Error bounds on the quadrupole moment Θ_zz of iodine monochloride

Iodine monochloride, ICl, has a bond of 2.35 Å, with z pointing from I to Cl. Ĥ is the Coulomb Hamiltonian of 10 electrons (32 more are frozen) in 8 orbitals: 9σ² 4π⁴ 5π⁴ of Hartree–Fock (RHF) in def2-TZVP (whose core potential replaces a further 28 electrons, not counted in the labels), and the span of their 3 most occupied MP2 natural virtuals. Its rounded integrals define a finite-basis problem, not the continuum one. Energies are in mEh, with totals counted from E(RHF) = −756.165 Eh. The Fock levels are 9σ −527, 4π −507, 5π −389, 10σ 73 and 6π 464. Percentages are uncertified weights of vectors in excitations i → a of the RHF determinant (only the largest are listed).

ψ is the lowest of 326 ¹A₁ states (in C₂v), and A is the quadrupole moment Θ_zz, ½Σq(3z² − r²) over all charges q, about the centre of nuclear charge (in ea₀²). Operators are projected on these states. Enclose ⟨A⟩ in ψ from the means E, a and standard deviations σ, Δ of Ĥ, A in trial states φ: the normalized Møller–Plesset wavefunctions through a given order. A sharp floor under the second level may be used. Bounds are rounded outwards. Widths are taken from the printed bounds; other table entries, intermediate steps and diagnostics use unrounded values.

As an exception, ratios quoted in the text come from the printed numbers. Bounds on sin θ and the margin after ± are rounded up, and the worst-case cos θ down.

The one-electron matrix of A has the rounded eigenvalues −13.78 (×2), −12.7, −4.47, −3.76 (×2), 0.37 (×2), and the nuclei and frozen electrons add 62.42. Filling the unrounded ones from either end with 5 pairs gives A₋ = −34.6 ≤ A ≤ A₊ = 40. Shell by shell, RHF gives 62.424 (nuclei and frozen electrons) − 2×9.531 (9σ) − 4×7.737 (4π) − 4×2.416 (5π) ≈ 2.75. The determinant's Δ² = 4×4.76² (4π → 6π) + 2×4.00² (9σ → 10σ) + 4×1.41² (5π → 6π) ≈ 11.4², and its σ² = 238² is 28% 9σ 5π → 10σ 6π, 22% 4π² → 6π² and 20% 9σ² → 10σ². The second ¹A₁ level (63% 5π² → 10σ²), rounded down, is β = 309. A verified Cholesky factorization of Ĥ − β plus a rank-one term proves that only ψ lies below it (this step needs the whole matrix, and is not timed below).

Write ψ = φ cos θ + χ sin θ, with χ ⊥ φ. Any admixture of levels above β adds to the spread of φ's energy, so (Temple, Eckart) tan θ ≤ σ/(β − E), which for order 1 is 67.86/(309 + 42.1): at worst, sin θ = 0.1898 and cos θ = 0.9818. If B ⪰ 0 has mean b in φ, Cauchy–Schwarz gives ⟨B⟩ ≥ ⟨ψ|B|φ⟩²/b ≥ (b cos θ − Δ sin θ)²/b for a positive bracket (Weinhold). Here a = 2.81 and Δ = 10.02. For B = A + 34.6 the bracket is 37.41×0.9818 − 10.02×0.1898 = 34.83, so ⟨A⟩ ≥ −34.6 + 34.83²/37.41 ≈ −2.2. For B = 40 − A the bracket is 37.19×0.9818 − 10.02×0.1898 = 34.61, so ⟨A⟩ ≤ 40 − 34.61²/37.19 ≈ 7.8. Without Δ, the bound a ± (A₊ − A₋) sin θ = 2.81 ± 14.2 is 2.8 times as wide.

The same steps for each trial state, with the milliseconds taken to find it, give:
φ | dimension | ms | E | σ | a | Δ | sin θ ≤ | lower | upper
RHF | 1 | <0.1 | 0.0 | 238 | 2.75 | 11.4 | 0.611 | −21.0 | 26.4
order 1 | 43 | 0.1 | −42.1 | 67.9 | 2.81 | 10.0 | 0.190 | −2.2 | 7.8
order 2 | 249 | 0.2 | −45.1 | 20.1 | 3.09 | 9.79 | 0.0568 | 1.8 | 4.4
order 3 | 326 | 0.3 | −45.3 | 7.40 | 3.13 | 9.74 | 0.0209 | 2.70 | 3.56
order 4 | 326 | 0.3 | −45.4 | 2.78 | 3.14 | 9.73 | 0.00785 | 2.98 | 3.30
order 6 | 326 | 0.4 | −45.4 | 0.502 | 3.145 | 9.73 | 0.00142 | 3.117 | 3.173
order 8 | 326 | 0.6 | −45.4 | 0.143 | 3.145 | 9.73 | 0.000404 | 3.137 | 3.153

The RHF value, 2.74996, is first excluded by order 4, and order 8 proves that correlation in this space raises ⟨A⟩ by 0.387 to 0.404 ea₀². ⟨A⟩ is positive, as order 2 is the first to prove. The width at order 8 is 4.1% of 0.395, the distance from RHF's 2.750 to the uncertified true 3.145.

Diagonalization (uncertified) gives E₀ = −45.36 and ⟨A⟩ = 3.1451, and locates the slack. For some of the trial states, the table compares the bound on sin θ that an exact E₀ would allow with the true value, and then shows what the error χ is made of and how much it changes ⟨A⟩:
φ | E − E₀ | Eckart's √((E − E₀)/(β − E₀)) | true sin θ | χ | cosine of χ and (A − a)φ | linear term, sin 2θ ⟨χ, Aφ⟩ | ⟨A⟩ − a
order 1 | 3.3 | 0.097 | 0.056 | 61% doubles | 0.31 | 0.35 | 0.34
order 2 | 0.31 | 0.030 | 0.018 | 64% doubles | 0.15 | 0.053 | 0.053
order 3 | 0.042 | 0.011 | 0.0072 | 63% doubles | 0.10 | 0.015 | 0.014
order 4 | 0.0070 | 0.0045 | 0.0033 | 75% doubles | 0.067 | 0.0043 | 0.0042
order 6 | 0.00040 | 0.0011 | 0.00096 | 92% doubles | 0.027 | 0.00050 | 0.00049

At order 2, the bound on sin θ is 3.2 times the truth: it allows for an error only 354 above E₀, while the root-mean-square excitation is 1100. For order 2, (A − a)φ is 94% singles and χ mainly doubles, and taking the two as parallel overstates the linear term 6.7-fold.

With order 8's sin θ ≤ 0.000404, other observables are bounded too:
observable | range | RHF | a | Δ | lower | upper
dipole moment μ_z, Σqz over all charges q, about the centre of nuclear charge (in D) | [−42, 30.9] | −1.435 | −1.293 | 7.91 | −1.300 | −1.286
spatial extent, Σr² over the 10 active electrons, about the centre of nuclear charge (in a₀²) | [86.3, 139.9] | 118.077 | 117.713 | 7.58 | 117.706 | 117.720

Varying I–Cl, with new orbitals, order 8 gives:
I–Cl | β − E | σ | sin θ ≤ | range | a | Δ | lower | upper
2.00 Å | 504 | 0.0580 | 0.000116 | [−30, 28.1] | 2.4477 | 7.68 | 2.4459 | 2.4496
2.35 Å | 354 | 0.143 | 0.000404 | [−34.6, 40] | 3.145 | 9.73 | 3.137 | 3.153
2.70 Å | 204 | 0.348 | 0.00171 | [−43, 50.9] | 3.380 | 11.5 | 3.340 | 3.420
3.20 Å | 81 | 0.983 | 0.0122 | [−65, 64] | 3.53 | 13.2 | 3.19 | 3.86

So ⟨A⟩ rises at each step up to 2.70 Å.